Weighted clusters for the SU(3) Heisenberg model on a bond-depleted checkerboard lattice, J = (0.5, 1, 1)

SU(3) spins, each with three colours, sit on an infinite checkerboard lattice with 1/6 of its bonds removed. Its 2D cell has four sites (A1, A2, B1, B2), and A2(−1,0) is A2 shifted by (−1,0) cells. Each cell's ten bonds form three symmetry classes:
class 1, J₁ = 0.5: A1–A2, A1–A2(−1,0) (making chains)
class 2, J₂ = 1: A1–B1, A1–B1(−1,−1), A2–B2, A2–B2(1,−1) (making chains)
class 3, J₃ = 1: A1–B2, A1–B2(0,−1), A2–B1, A2–B1(0,−1) (making chains)
H = Σ J Pᵢⱼ counts each bond once. Pᵢⱼ swaps two sites' colours. Bound the ground-state energy per site, e.

Bounds are rounded outwards (lower ones down, upper ones up), and a tiny safety margin can shift even round values. Unless stated otherwise, gaps and percentages come from the printed numbers.

Let p₁, p₂, p₃ be the means of ⟨P⟩ over each class. Then e = 0.25 p₁ + p₂ + p₃. The contents of Young diagrams with at most three rows show 2p₂ + 2p₃ ≥ −2 on a four-arm star (A1, B1, B2, B2(0,−1), B1(−1,−1)) and 2p₁ + 2p₂ + 2p₃ ≥ −2 on a six-arm star (A1, A2, B1, B2, A2(−1,0), B2(0,−1), B1(−1,−1)). Multiplying by 0.375 and 0.125 and summing gives e ≥ −1.0000.

Any state bounds e from above. These repeat a unit along the given cell vectors, perhaps with commuting or disjoint gates on top, so that interval arithmetic can evaluate them on the infinite lattice.
optimized unit | repeated by | e ≤
four unentangled spins | (1,0) (0,1) | 10⁻⁶
one 8-site cluster | (1,0) (0,2) | −0.3841
one 8-site cluster joined by two 3-site gates | (1,1) (1,−1) | −0.4553

For Anderson's cluster bound, spread one cell's total couplings, 1 for p₁, 4 for p₂ and 4 for p₃, over the matching terms in a cluster, to make an operator W. Averaged over its symmetry copies, ⟨W⟩ = 4e in the ground state, so e ≥ λ/4 for its lowest eigenvalue λ. The weights can be tuned, and other terms added with weights that cancel over equivalent places, since neither changes that average. These are five of 38 clusters tried with tuned weights, each the best trade-off of bound and simplicity in its size range, except IV, picked as a weaker contrast:
I, a triangle with two of its nine neighbours: A1, A2, B2, B1, A2(−1,0)
II, A1 with its six neighbours: A1, A2, A2(−1,0), B2, B2(0,−1), B1, B1(−1,−1)
III, a class-2 bond with its seven neighbours: A1, B1, A2, B2, A2(−1,0), B2(0,−1), B1(−1,−1), A2(0,1), A1(1,1)
IV, A1 with its six neighbours and two further sites: A1, A2, A2(−1,0), B2, B2(0,−1), B1, B1(−1,−1), B2(−1,0), B2(1,−1)
V, a class-2 bond with its seven neighbours and two further sites: A1, B1, A2, B2, A2(−1,0), B2(0,−1), B1(−1,−1), A2(0,1), A1(1,1), A1(0,1), B1(−1,0)

The table has certified lower bounds on e, with the number of free weights in brackets. The gap is from a row's best bound to the best trial state's energy, relative to 1.2053, that state's depth below the infinite-temperature energy 0.75.
cluster | sites | bonds by class | equal weights | tuned weights | added pair terms | added three-site terms | gap | seconds
I | 5 | 2+2+2 | −1.1251 | −1.1251 (3) | none free | −1.1251 (5) | 56% | 0.2
II | 7 | 2+4+4 | −0.9502 | −0.9254 (2) | none free | −0.9254 (4) | 39% | 0.4
III | 9 | 3+5+5 | −1.1416 | −0.8865 (10) | −0.8272 (16) | −0.8065 (38) | 29% | 3
IV | 9 | 2+6+4 | −1.1466 | −0.9254 (3) | −0.9254 (6) | −0.9254 (16) | 39% | 1
V | 11 | 4+6+7 | −1.0799 | −0.8565 (14) | −0.7963 (31) | not run | 28% | 14
On V, tuned weights close 36% of the gap from −1.0799 and added pair terms 9.6%.

Number the sites of V from 1 to 11. Each row's terms share its weight evenly.
for | terms | equal weight | mean in a ground state of that W | tuned weight
p₁ | 1–3 | 0.25 | −0.051 | 0.55
p₁ | 1–5 | 0.25 | −0.290 | 0.469
p₁ | 8–9 | 0.25 | −0.970 | −0.03
p₁ | 8–10 | 0.25 | 0.125 | 0.011
p₂ | 1–2 | 2/3 | −0.002 | 1.727
p₂ | 1–7 | 2/3 | −0.513 | 1.256
p₂ | 2–9 | 2/3 | −0.888 | 0.396
p₂ | 3–4 | 2/3 | −0.708 | 0.416
p₂ | 5–6 | 2/3 | −0.547 | 0.187
p₂ | 10–11 | 2/3 | −0.865 | 0.018
p₃ | 1–4 | 4/7 | −0.444 | 1.275
p₃ | 1–6 | 4/7 | −0.308 | 1.238
p₃ | 2–3 | 4/7 | −0.044 | 0.55
p₃ | 2–8 | 4/7 | −0.870 | 0.426
p₃ | 4–10 | 4/7 | −0.428 | 0.242
p₃ | 5–7 | 4/7 | −0.339 | 0.188
p₃ | 5–11 | 4/7 | −0.498 | 0.081
Equal weights let p₂ be −0.888 on 2–9 but −0.002 on the equivalent 1–2. Tuning gives these two terms the weights 0.40 and 1.7, and both means become −0.438 in a mixture of the tuned W's lowest states. For the Young diagrams [4,4,3], [5,3,3], [6,3,2], [5,4,2], [7,3,1], W's lowest levels are −3.4264, −3.4260, −3.3451, −3.3133, −3.2070, and no other sector goes below the least of them. With these rounded weights, interval Cholesky factorization proves W ≥ −3.4264, so e ≥ −0.8566. The table's −0.8565 comes from a separate certificate, with the weights tuned to seven decimals.

That optimum still tells apart operators that the lattice makes equivalent. Added terms equalize the sets (a), (b) and (c) in turn, each the best of up to four tried, using nine of the 17 further free weights.
set | added terms | mean just before its turn | weight
(a) | P on 2–4 | 0.843 | 0.057
(a) | P on 4–11 | 0.110 | −0.191
(a) | P on 6–7 | 0.934 | 0.134
(b) | P on 1–8 | 0.515 | 0.133
(b) | P on 3–9 | −0.162 | −0.059
(b) | P on 3–10 | −0.209 | −0.075
(b) | P on 5–10 | 0.292 | 0.001
(c) | P on 1–11 | 0.402 | 0.071
(c) | P on 2–10 | 0.217 | −0.124
(c) | P on 3–6 | 0.573 | 0.099
(c) | P on 4–5 | 0.401 | 0.052
(c) | P on 4–8 | 0.129 | −0.098
The 17 earlier weights are now 0.488, 0.543, −0.04, 0.009, 1.608, 1.081, 0.398, 0.506, 0.353, 0.054, 1.238, 1.054, 0.647, 0.305, 0.238, 0.366, 0.152. With this rounding, W ≥ −3.1955, so e ≥ −0.7989, a gain of 0.0577. With unrounded weights, the three steps bring 65%, 22% and 13% of the gain. The table's −0.7963 comes from a separate certificate, with all 31 free weights tuned to seven decimals.

The best lower bound is the table's entry for V with added pair terms, whose certificate isn't printed. So −0.7963 ≤ e ≤ −0.4553, which is 0.4553 to 0.7963 below the unentangled state's 0.
uncertified mean | optimum of cluster V | best trial state | difference × coefficient in e
p₁ | 0.0891 | −0.3010 | −0.0975
p₂ | −0.4612 | −0.1489 | 0.3123
p₃ | −0.3573 | −0.2313 | 0.1260
The last column adds up to 0.3408, which differs from cluster V's gap of 0.3410 owing to rounding.

Retuning cluster III, without added terms, at other values of J₃ gives these bounds, beside its uncertified means:
J₃ | e ≥ | p₁ | p₂ | p₃
0.25 | −0.7073 | −0.03 | −0.72 | 0.09
0.5 | −0.7133 | −0.05 | −0.63 | −0.14
0.75 | −0.7755 | −0.03 | −0.50 | −0.36
1.25 | −1.0467 | 0.17 | −0.18 | −0.73
1.5 | −1.2454 | 0.27 | −0.04 | −0.85
2 | −1.6943 | 0.34 | 0.08 | −0.93
Used as a trial state at another J₃, the original ground state has energy e + (p₃)(J₃ − 1), which can't be below that row's bound. Since e ≤ −0.4553, J₃ = 0.25 gives p₃ ≤ (−0.7073 + 0.4553)/(−0.75) ≤ 0.336.